Stark shift of cyclopropylarsine at 40 kV/cm

Treat cyclopropylarsine (SMILES [AsH2]C1CC1), with the dihedral H–C–As–(lone pair) near 180°, as a rigid rotor with principal axes a, b and c, ignoring nuclear spin and any torsion or inversion (whose tunnelling can average away a component of a real dipole). Its calculated dipole (B3LYP/def2-SVPD) is 0.82 D along the a axis and 0.49 D along the c axis. With no angular momentum about the field, a state is a function of the field's direction n = (x, y, z) in the frame (a, b, c). In GHz, with its rounded rotational constants, a coupling of 0.5034 per D·kV/cm and L = −i n×∇ on the unit sphere,

H = 14.4 L_x² + 2.435 L_y² + 2.324 L_z² − 16.5x − 9.9z.

Bound its lowest eigenvalue E, and how well 40 kV/cm orients the dipole. All claims are about this model, not about experiment.

Bounds, including derived ones and any figure marked "at least", are rounded outwards (lower ones down, upper ones up), and the field term's minimum is rounded down. Gaps and percentages come from the printed bounds.

The field term alone gives E ≥ −19.2422. To use the kinetic energy, take Barta's bound E ≥ min Hψ/ψ with ψ = exp(k·n). The linear part of this local energy is (4.759k_x − 16.5)x + (16.835k_z − 9.9)z, when k_y = 0, and the rest is −14.4(n×k)_x² − 2.435(n×k)_y² − 2.324(n×k)_z². Cancelling the linear part, with k ≈ (3.47, 0, 0.588), proves E ≥ −33.0, worse than before. The better choice k = (1.4, 0, 0.4) has

Hψ/ψ ≈ −9.8374x − 3.166z − 0.3896x² + 2.7272xz − 6.859y² − 4.7726z².

Add 6.86(x² + y² + z² − 1), which is zero, and complete the squares:

6.47(x + 0.2107z − 0.7602)² + 0.00096y² + 1.8(z − 0.3036)² − 10.765.

Done in exact fractions, this gives E ≥ −10.765.

From above, k = (1.74, 0, 0.46) has |⟨n⟩| = coth 2|k| − 1/(2|k|) = 0.723684, with |k| = 1.79978, and energy (0.723684/1.79978)(2.3795·1.74² + 8.4175·0.46² − 16.5·1.74 − 9.9·0.46). Hence E ≤ −9.762.

For a convergent ladder, keep the spherical harmonics up to J, and within the rest replace the field term by its minimum, about −19.2422. That lowers H and leaves only shell J + 1 coupled; higher shells lie above 2.324(J + 2)(J + 3) − 19.2422. At J = 0 the coupled levels solve E = −16.5²/[3(−14.48 − E)] − 9.9²/[3(−2.41 − E)], the rest of shell 1 lies at −2.52, and the bound is the least of all these.

J | lower | Ritz (upper) | gap/|E| | time
0 | −20 | 0 | 204% | 6 ms
1 | −12.9 | −8.2 | 48% | 5 ms
2 | −9.92 | −9.68 | 2.4% | 6 ms
3 | −9.8116 | −9.8056 | 0.061% | 8 ms
4 | −9.809858 | −9.809783 | 0.00076% | 7 ms
5 | −9.8098431 | −9.8098425 | 6.1×10⁻⁶% | 10 ms

So the exponentials miss E by 9.7% from below and 0.49% from above, and the ladder passes them at J = 2 and J = 3. Second-order perturbation theory, −(16.5²/4.759 + 9.9²/16.835)/3 = −21.0, is too low by at least 11. Harmonic libration about the field, with quanta 9.680 and 14.58, gives half their sum less 19.2422, or −7.112, too high by at least 2.6. Taken alone, the dipole along a gives [−8.8807, −8.8806] and the dipole along c gives [−1.8215, −1.8214]; their sum is too low by at least 0.89.

E is concave in the field, and its slope against the relative field is −√(16.5² + 9.9²)⟨cos⟩, for the angle between dipole and field. At 39.6 and 40.4 kV/cm it is at least −9.67614 and −9.94383, against at most −9.80984 midway. So (−9.67614 + 9.80984)/0.01 ≤ √(16.5² + 9.9²)⟨cos⟩ ≤ (−9.80984 + 9.94383)/0.01, and for cyclopropylarsine ⟨cos⟩ lies in [0.6948, 0.6964]. The last Ritz state has ⟨n⟩ = (0.699, 0, 0.187), uncertified, for a dipole along (0.857, 0, 0.514). The next eigenvalue of this H, 4.759 above E without a field, lies in [3.657166, 3.657202] by the last row's matrices, which is 13.4670 to 13.4671 above it.

Gaps and ratios use the printed bounds unless stated. Intermediate decimals and uncertified values are each rounded from full precision, but the libration estimate uses the printed ones. The comparisons with E use the table's best bounds, which are tighter than the worked exponentials'.